A copper complex with 13 nuclei, in a field

An electron spin 1/2 has H = 30 Sᶻ + Σ A S·I (model values, MHz) with 1 × ⁶³Cu (I = 3/2, A = 15), 8 × ³⁵Cl (I = 3/2, A = −2) and 4 × ¹H (I = 1/2, A = −3). Bound the lowest energy E at M = Sᶻ + Σ Iᶻ = −6, 0 and 11.

Bounds are rounded outwards (lower ones down, upper ones up), and the pieces' minima and the coefficients in Hψ/ψ are rounded down. Gains and percentages come from the printed bounds.

A star of bonds has no sign problem, so by Perron–Frobenius each group's total spin K is maximal in the lowest state, K = (3/2, 12, 2). Give each a piece A S·K + βSᶻ − μm, with m = Sᶻ + Kᶻ. These sum to H − μM if Σβ = 30 + 2μ, and then E ≥ μM + the sum of their minima. Their lower Breit–Rabi levels are −A/4 − μm − ½√(A²(K+½)² + 2Aβm + β²), or AK/2 ± β/2 − μm in the stretched states m = ±(K+½). With μ = 0, β = (30, 0, 0) gives E ≥ −29.731 − 12.000 − 3.000 = −44.731 at every M.

Barta's bound is E ≥ min Hψ/ψ for any ψ > 0, with the off-diagonal elements made negative. View a group as 2K qubits with n up, and take ψ = Π zⁿ. To the diagonal energy, flip-flops add −Σ|A|z(2K − n)/2 with the electron up, and −Σ|A|n/(2z) with it down.

M = −6. The basis state Sᶻ = −1/2, Kᶻ = (3/2, −5, −2) gives E ≤ −(30 + 15×3/2 + 2×5 + 3×2)/2 = −34.25. With μ = 0.4 the minima are:
  A = 15, β = 15, at m = 1: −3.75 − 0.4 − ½√(30² + 450 + 15²) ≥ −23.994
  A = −2, β = 13.4, at m = −11/2: 0.5 + 2.2 − ½√(25² + 294.8 + 13.4²) ≥ −13.879
  A = −3, β = 2.4, at m = −3/2: 0.75 + 0.6 − ½√(7.5² + 21.6 + 2.4²) ≥ −3.222
So E ≥ −23.994 − 13.879 − 3.222 − 2.4 = −43.495. With z = (1.8, 1.1, 1.1), Hψ/ψ is at least:
  electron up, Σn = 9: −54.75 + 21n₁ + 0.1n₂ + 0.15n₃, least at (0, 9, 0): −53.85
  electron down, Σn = 10: −18.75 − 11.667n₁ + 0.09n₂ + 0.136n₃, least at (3, 7, 0): −53.121
So E ≥ −53.85 by Barta. Diagonalizing 40 states certifies [−39.829, −39.828], with ⟨Kᶻ⟩ ≈ (1.28, −5.50, −1.38).

M = 0. The basis state Sᶻ = −1/2, Kᶻ = (3/2, 1, −2) gives E ≤ −(30 + 15×3/2 − 2×1 + 3×2)/2 = −28.25. With μ = 0.6 the minima are:
  A = 15, β = 7.2, at m = 1: −3.75 − 0.6 − ½√(30² + 216 + 7.2²) ≥ −21.437
  A = −2, β = 20, at m = −3/2: 0.5 + 0.9 − ½√(25² + 120 + 20²) ≥ −15.519
  A = −3, β = 4, at m = −3/2: 0.75 + 0.9 − ½√(7.5² + 36 + 4²) ≥ −3.553
So E ≥ −21.437 − 15.519 − 3.553 = −40.509. With z = (1.5, 1.5, 1.3), Hψ/ψ is at least:
  electron up, Σn = 15: −58.8 + 18.75n₁ + 0.5n₂ + 0.45n₃, least at (0, 11, 4): −51.5
  electron down, Σn = 16: −18.75 − 12.5n₁ + 0.333n₂ + 0.346n₃, least at (3, 13, 0): −51.921
So E ≥ −51.921 by Barta. Diagonalizing 40 states certifies [−36.126, −36.125], with ⟨Kᶻ⟩ ≈ (1.12, −0.05, −0.73).

M = 11. The basis state Sᶻ = −1/2, Kᶻ = (3/2, 12, −2) gives E ≤ −(30 + 15×3/2 − 2×12 + 3×2)/2 = −17.25. With μ = 1.3 the minima are:
  A = 15, β = −1, at m = 1: −3.75 − 1.3 − ½√(30² − 30 + 1²) ≥ −19.807
  A = −2, β = 27, at m = 17/2: 0.5 − 11.05 − ½√(25² − 918 + 27²) ≥ −20.991
  A = −3, β = 6.6, at m = 3/2: 0.75 − 1.95 − ½√(7.5² − 59.4 + 6.6²) ≥ −4.379
So E ≥ −19.807 − 20.991 − 4.379 + 14.3 = −30.877. With z = (1.1, 4, 2), Hψ/ψ is at least:
  electron up, Σn = 26: −114 + 15.75n₁ + 3n₂ + 1.5n₃, least at (0, 22, 4): −42
  electron down, Σn = 27: −18.75 − 14.319n₁ + 0.75n₂ + 0.75n₃, least at (3, 24, 0): −43.707
So E ≥ −43.707 by Barta. Diagonalizing 31 states certifies [−26.672, −26.671], with ⟨Kᶻ⟩ ≈ (0.77, 9.36, 1.06).

Each bound's distance from the upper end of E's enclosure, relative to that end's gain below the basis state. The last two bounds optimize a log ψ that is quadratic in the n's:
M | gain | pieces | Barta | quadratic, lower | quadratic, upper
−6 | 5.578 | 66% | 251% | −41.11 (23%) | −39.792 (0.65%)
0 | 7.875 | 56% | 201% | −37.43 (17%) | −36.080 (0.57%)
11 | 9.421 | 45% | 181% | −27.44 (8.2%) | −26.641 (0.32%)